The 5fσ level of NaF¹⁹⁺ at R = 3 bohr

An electron in ℝ³ has H = −½Δ − 11/r_A − 9/r_B in atomic units, with A and B fixed 3 apart. In ξ = (r_A+r_B)/3 and η = (r_B−r_A)/3, 5fσ has axial angular momentum m = 0, one node in ξ and 3 nodes in η. We enclose the 5fσ eigenvalue E.

Bounds are rounded outwards (lower ones down, upper ones up). Gaps and percentages come from the printed numbers, unless stated otherwise.

At R = 0 the level is the 5f state of charge 20, at −8. 2sσ, 3pσ, 4dσ and 5fσ never cross, so at large R they end at −121/8 (n = 2 on A), −81/8 (n = 2 on B), −121/18 (n = 3 on A) and −9/2 (n = 3 on B), 5fσ with parabolic numbers n₁ = 1, n₂ = 1.

With E = −(2/9)p², 2r_Ar_B(H−E) splits into
X = −∂(ξ²−1)∂ + p²(ξ²−1) − 60ξ on ξ > 1 and Y = −∂(1−η²)∂ + p²(1−η²) − 6η on |η| < 1.
Let α be X's second eigenvalue, and β Y's fourth. Both grow with p, and they cancel at the p of 5fσ. So any p and λ with α ≥ λ ≥ −β prove E ≥ −(2/9)p², and the reverse inequalities prove the reverse.

For a lower bound take p = 6.1 and λ = −34, and put ν = 60/2p = 300/61 and x = 12.2(ξ−1). Expand in Laguerre functions, f = e^(−x/2) Σ cₖLₖ(x). X is the diagonal 24.4(k+1/2) − ν(ν−1) − 60, plus D†D with D = x d/dx + x/2 − 239/61. D†D is a sum of squares that link neighbouring k. Dropping the squares that reach k ≥ 4 can only lower X + 34. It leaves a diagonal tail ≥ 64.5 and this form, exact in the proof and rounded here:
−33.07c₀² − 8.669c₁² + 15.73c₂² + 40.13c₃² + (3.918c₀ + c₁)² + (2.918c₁ + 2c₂)² + (1.918c₂ + 3c₃)².
Gaussian elimination, here and below on the exact form, gives the pivots −17.7 (c₀), 1.71 (c₁), 3.52 (c₂), 39.7 (c₃). Each negative one counts an eigenvalue under λ, and with one negative pivot, α ≥ −34.

On series Σ (2l+1)uₗPₗ(η) of Legendre polynomials, Y − 34 has the form Σ [(2l+1)(l²+l−40)uₗ² + 6(l+1)(uₗ−uₗ₊₁)² + 37.21(l+1)(l+2)(uₗ−uₗ₊₂)²/(2l+3)]. Dropping the squares that reach l ≥ 9 leaves a tail ≥ 50 and this symmetric 9×9 band matrix:
l | diagonal | to l+1 | to l+2 | pivot
0 | −9.193 | −6 | −24.81 | −9.19
1 | −51.35 | −12 | −44.65 | −47.4
2 | −51.40 | −18 | −63.79 | 15.9
3 | −26.66 | −24 | −82.69 | −14.9
4 | 39.27 | −30 | −101.5 | 625
5 | 158.9 | −36 | −120.2 | 58.2
6 | 344.4 | −42 | −138.9 | 266
7 | 450.2 | −48 | – | 177
8 | 730.9 | – | – | 658
With 3 negative pivots, β ≥ 34 and E ≥ −(2/9)(6.1)² ≥ −8.27.

For an upper bound keep every square, but set the coefficients with k ≥ 4 or l ≥ 9 to zero, which can only raise α and β. At p = 6.05, λ = −34 and ν = 600/121, X + 34 gives
−33.53c₀² − 9.330c₁² + 14.87c₂² + 39.07c₃² + (3.959c₀ + c₁)² + (2.959c₁ + 2c₂)² + (1.959c₂ + 3c₃)² + (0.9587c₃)²,
with pivots −17.9 (c₀), 1.30 (c₁), −4.20 (c₂), 57.2 (c₃), so α < −34. Y − 34 gives Σ [(2l+1)(l²+l−40)uₗ² + 6(l+1)(uₗ−uₗ₊₁)² + 36.6025(l+1)(l+2)(uₗ−uₗ₊₂)²/(2l+3)]:
l | diagonal | to l+1 | to l+2 | pivot
0 | −9.598 | −6 | −24.40 | −9.60
1 | −52.08 | −12 | −43.92 | −48.3
2 | −52.85 | −18 | −62.75 | 9.40
3 | −28.74 | −24 | −81.34 | −35.5
4 | 36.57 | −30 | −99.83 | 374
5 | 155.6 | −36 | −118.3 | 22.9
6 | 340.5 | −42 | −136.6 | 176
7 | 603.3 | −48 | – | −357
8 | 956.0 | – | – | 909
With 4 negative pivots, β < 34 and E < −8.13.

Keeping N Laguerre and L Legendre terms, and tuning p, gives these bounds on E. The spreads are the distances between the two bounds on α, and on β, at the true p.
N | L | α spread | β spread | lower | upper | gap/(−E) | time
0 | 0 | – | – | −22.3 | none | – | 5 ms
3 | 5 | 0.3 | 13 | −10.7 | −7.7 | 37% | 8 ms
3 | 7 | 0.3 | 2 | −8.49 | −8.15 | 4.2% | 8 ms
4 | 9 | 0.0008 | 0.07 | −8.203 | −8.189 | 0.17% | 7 ms
4 | 11 | 0.0008 | 0.0009 | −8.19110 | −8.19081 | 0.0035% | 9 ms
5 | 13 | 7×10⁻⁹ | 5×10⁻⁶ | −8.19084827 | −8.19084734 | 1.1×10⁻⁵% | 9 ms
5 | 15 | 7×10⁻⁹ | 2×10⁻⁸ | −8.1908473936 | −8.1908473897 | 4.8×10⁻⁸% | 10 ms
The first row, with no squares, solves 6p + 30/p − 900/p² = 54. With long cuts but one whole group of squares omitted, the bound is −17.3 without p²(1−η²) (111% too low), −9.99 without 6(1−η) (22% too low) and −9.50 without D†D (16% too low).

Uncertified, the eigenfunctions of X and Y for 5fσ have ⟨ξ⟩ = 1.299, ⟨ξ²⟩ = 1.743, ⟨η⟩ = −0.548 and ⟨η²⟩ = 0.429. So ⟨1/r_A⟩ = (2/3)(1.299 − 0.548)/(1.743 − 0.429) = 0.381, ⟨1/r_B⟩ = (2/3)(1.299 + 0.548)/(1.743 − 0.429) = 0.937. Their unrounded values give ⟨−½Δ⟩ = 4.42 and, by the virial theorem, dE/dR = 1.3.

Going through the components of 5f, cuts that reach a gap of 0.01% before rounding give:
level | ξ, η nodes | p | N | L | E
5fσ | 1, 3 | 6.1 | 4 | 10 | [−8.1913, −8.1908]
5fπ | 1, 2 | 5.5 | 4 | 10 | [−6.7259, −6.7254]
5fδ | 1, 1 | 5.0 | 4 | 8 | [−5.5596, −5.5591]
5fφ | 1, 0 | 4.6 | 5 | 7 | [−4.7739, −4.7737]
This proves 5fσ < 5fπ < 5fδ < 5fφ.